Exactly solvable pieces for the spin-1/2 Heisenberg model on the ruby lattice with the diameters of its hexagons, J = (1, 1, 1)

Spins 1/2 sit on the infinite ruby lattice with the diameters of its hexagons. Its 2D cell has six sites (A1 to A6), and A3(0,1) is A3 shifted by (0,1) cells. Each cell's 15 bonds form three symmetry classes:
class 1, J₁ = 1: A1–A4, A1–A5, A2–A3, A2–A6, A3–A6, A4–A5 (making triangles)
class 2, J₂ = 1: A1–A2, A1–A3(0,1), A2–A4(−1,0), A3–A5(−1,0), A4–A6(0,1), A5–A6 (making hexagons)
class 3, J₃ = 1: A1–A6(−1,1), A2–A5(−1,1), A3–A4(−1,−1) (diameters, making dimers)
H = Σ J Sᵢ·Sⱼ counts each bond once, with ħ = 1. Bound the ground-state energy per site, e.

Decimal bounds are rounded outwards (lower ones down, upper ones up). Gaps and percentages come from the printed numbers.

Let cₖ be the mean of ⟨S·S⟩ over class k. The classes have 1, 1 and 1/2 bonds per site, so e = c₁ + c₂ + (1/2)c₃. An operator inequality on a small piece, averaged over its symmetry copies, constrains c₁, c₂ and c₃ in any state. Minimizing e under such constraints gives a lower bound. A piece's sites are numbered as listed, and a sum of spins shares its letter with its quantum number.

Single bonds allow −3/4 ≤ c₁, c₂, c₃ ≤ 1/4, so e ≥ −15/8, with the optimum c = (−3/4, −3/4, −3/4).

Stars.
(a) On the five-arm star {A1, A2, A4, A5, A3(0,1), A6(−1,1)}, K = S₂+…+S₆ and T = S₁+K give S₁·K = (1/2)T(T+1) − (1/2)K(K+1) − 3/8, with minimum −7/4 at (K, T) = (5/2, 2) (next −5/4 at (3/2, 1), then −3/4 at (1/2, 0)). Its bonds 1–3, 1–4 (class 1), 1–2, 1–5 (class 2) and 1–6 (class 3) give 2c₁ + 2c₂ + c₃ ≥ −7/4, which the last optimum's −15/4 violates.
By (a), e = (1/2)(2c₁ + 2c₂ + c₃) ≥ −7/8, now at c = (−1/4, −1/4, −3/4).

Simplices.
(b) On the triangle {A1, A4, A5}, T = S₁+S₂+S₃ gives S₁·S₂ + S₁·S₃ + S₂·S₃ = (1/2)T(T+1) − 9/8, with minimum −3/4 at T = 1/2 (next 3/4 at 3/2). Its three bonds of class 1 give 3c₁ ≥ −3/4, which the last optimum's −3/4 just meets.
They gain nothing, as c = (−1/4, −1/4, −3/4) still satisfies the one inequality kept for these pieces.

Complete multipartite pieces.
(c) On the square {A1, A6, A2, A5} (opposite corners first), K = S₁+S₂, L = S₃+S₄ and T = K+L give K·L = (1/2)T(T+1) − (1/2)L(L+1) − (1/2)K(K+1), with minimum −2 at (K, L, T) = (1, 1, 0) (next −1 at (1, 1, 1)). Its bonds 1–4, 2–3 (class 1) and 1–3, 2–4 (class 2) give 2c₁ + 2c₂ ≥ −2, which the last optimum's −1 satisfies.
They gain nothing, as c = (−1/4, −1/4, −3/4) still satisfies all 4 inequalities kept for these pieces. The others aren't listed here.

Pieces with weighted inner bonds.
(d) On the 6-site piece {A1, A2, A3(0,1), A6(−1,1), A4, A5}, K = S₅+S₆, L = S₂+S₃+S₄+K and T = S₁+L give 2S₁·L + S₅·S₆ = T(T+1) − L(L+1) + (1/2)K(K+1) − 3/2, with minimum −13/4 at (K, L, T) = (0, 3/2, 1) and (1, 5/2, 2) (next −9/4 at (0, 1/2, 0) and (1, 3/2, 1)). Its bonds 1–5, 1–6, 5–6 (class 1), 1–2, 1–3 (class 2) and 1–4 (class 3), counted with their weights, give 5c₁ + 4c₂ + 2c₃ ≥ −13/4, which the last optimum's −15/4 violates.
The new optimum also rests on a piece of an earlier kind.
(e) On the three-arm star {A1, A2, A3(0,1), A6(−1,1)}, K = S₂+S₃+S₄ and T = S₁+K give S₁·K = (1/2)T(T+1) − (1/2)K(K+1) − 3/8, with minimum −5/4 at (K, T) = (3/2, 1) (next −3/4 at (1/2, 0), then 1/4 at (1/2, 1)). Its bonds 1–2, 1–3 (class 2) and 1–4 (class 3) give 2c₂ + c₃ ≥ −5/4, which the last optimum's −5/4 just meets.
By (e) and (d), e = (1/10)(2c₂ + c₃) + (1/5)(5c₁ + 4c₂ + 2c₃) ≥ −1/8 − 13/20 = −31/40, now at c = (−3/20, −1/4, −3/4).

Trial states give upper bounds.
Point the spins in a plane, with A1 at 0°, A2 at 180°, A3 at 60°, A4 at 240°, A5 at 120°, A6 at 300°, and turn them by 240° and 120° per cell along the two axes. Then c₁ = (1/4)cos 120°, c₂ = (1/4)cos 180° and c₃ = (1/4)cos 180°, so e ≤ −1/2 = −0.5.
Put A2 and A5 down and A1, A3, A4 and A6 up, reversing with each step along the second axis. Then 4 of 6, 6 of 6 and 3 of 3 bonds are antiparallel, so c = (−1/12, −1/4, −1/4) and e ≤ −11/24 < −0.4583.
On each antiparallel bond, with i up and j down, now apply exp(−2iθ SˣᵢSʸⱼ), and write s = sin θ, u = cos θ. These gates commute, and a partner of spin S shortens a site's mean spin by u^(2S). Summing 2S over a site's partners gives m = 4 (A1, A3, A4, A6) and 5 (A2, A5). With g = uᵐ⁻¹, a gated bond's ⟨S·S⟩ is multiplied by gᵢgⱼ + s(gᵢ + gⱼ), and any other's by u^(2S) for each partner that its ends don't share:
  c₁ = (1/12)u⁶ − (1/6)u⁷ − (1/6)su³ − (1/6)su⁴
  c₂ = −(1/12)u⁶ − (1/6)u⁷ − (1/3)su³ − (1/6)su⁴
  c₃ = −(1/6)u⁶ − (1/12)u⁸ − (1/3)su³ − (1/6)su⁴
At s = 0.27, c ≈ (−0.1403, −0.3133, −0.3134) and e ≤ −0.6103.
Or isolate the complete bipartite graph of 3 + 3 sites {A1, A4(−1,0), A5(−1,1), A2, A3(0,1), A6(−1,1)}, repeated in every cell. Rotation-averaged ground states make all other bonds vanish. On {A1, A4(−1,0), A5(−1,1), A2, A3(0,1), A6(−1,1)}, K = S₁+S₂+S₃, L = S₄+S₅+S₆ and T = K+L give K·L = (1/2)T(T+1) − (1/2)L(L+1) − (1/2)K(K+1), with minimum −15/4 at (K, L, T) = (3/2, 3/2, 0). So e ≤ (−15/4)/6 = −5/8 = −0.625.

Each row keeps the pieces above it, except in the last column. Gaps run from the exact fractions above to the −5/8 of the product of pieces, relative to its magnitude.
pieces added | inequalities kept for these pieces (the strongest for each left side) | e ≥ | gap | e ≥ from these and single bonds
single bonds | 6 | −1.8750 | 200% | −1.8750
stars | 13 | −0.8750 | 40% | −0.8750
simplices | 1 | −0.8750 | 40% | −1.3750
complete multipartite pieces | 4 | −0.8750 | 40% | −1.3750
pieces with weighted inner bonds | 11 | −0.7750 | 24% | −0.8750
The last column also rests on:
  for simplices, e = c₂ + (1/2)c₃ + (1/3)(3c₁) ≥ −3/4 − 3/8 − 1/4 = −11/8
  for complete multipartite pieces, e = (1/2)c₃ + (1/2)(2c₁ + 2c₂) ≥ −3/8 − 1 = −11/8
  for pieces with weighted inner bonds, e = (1/5)c₂ + (1/10)c₃ + (1/5)(5c₁ + 4c₂ + 2c₃) ≥ −3/20 − 3/40 − 13/20 = −7/8
Of the inequalities kept in all rows together, 24 aren't printed above, as no bound in the table needs them.

So −0.7750 ≤ e ≤ −0.6250. With e ≤ −5/8, the inequalities above force −0.250 ≤ c₁ ≤ 0.000; c₂ ≤ 0.000.

Varying J₂ alone also uses:
  2c₂ ≥ −1, from equal weights on the two-arm star {A1, A2, A3(0,1)}
  5c₁ + 2c₃ ≥ −9/4, from weights 2 (1–2, 1–3, 1–4) and 1 (3–4) on the tailed triangle {A1, A6(−1,1), A4, A5}
The bound is then a broken line:
J₂ | optimal c | e ≥
0 to 1 | (−3/20, −1/4, −3/4) | −21/40 − (1/4)J₂
1 to 2 | (−3/20, −1/2, −1/4) | −11/40 − (1/2)J₂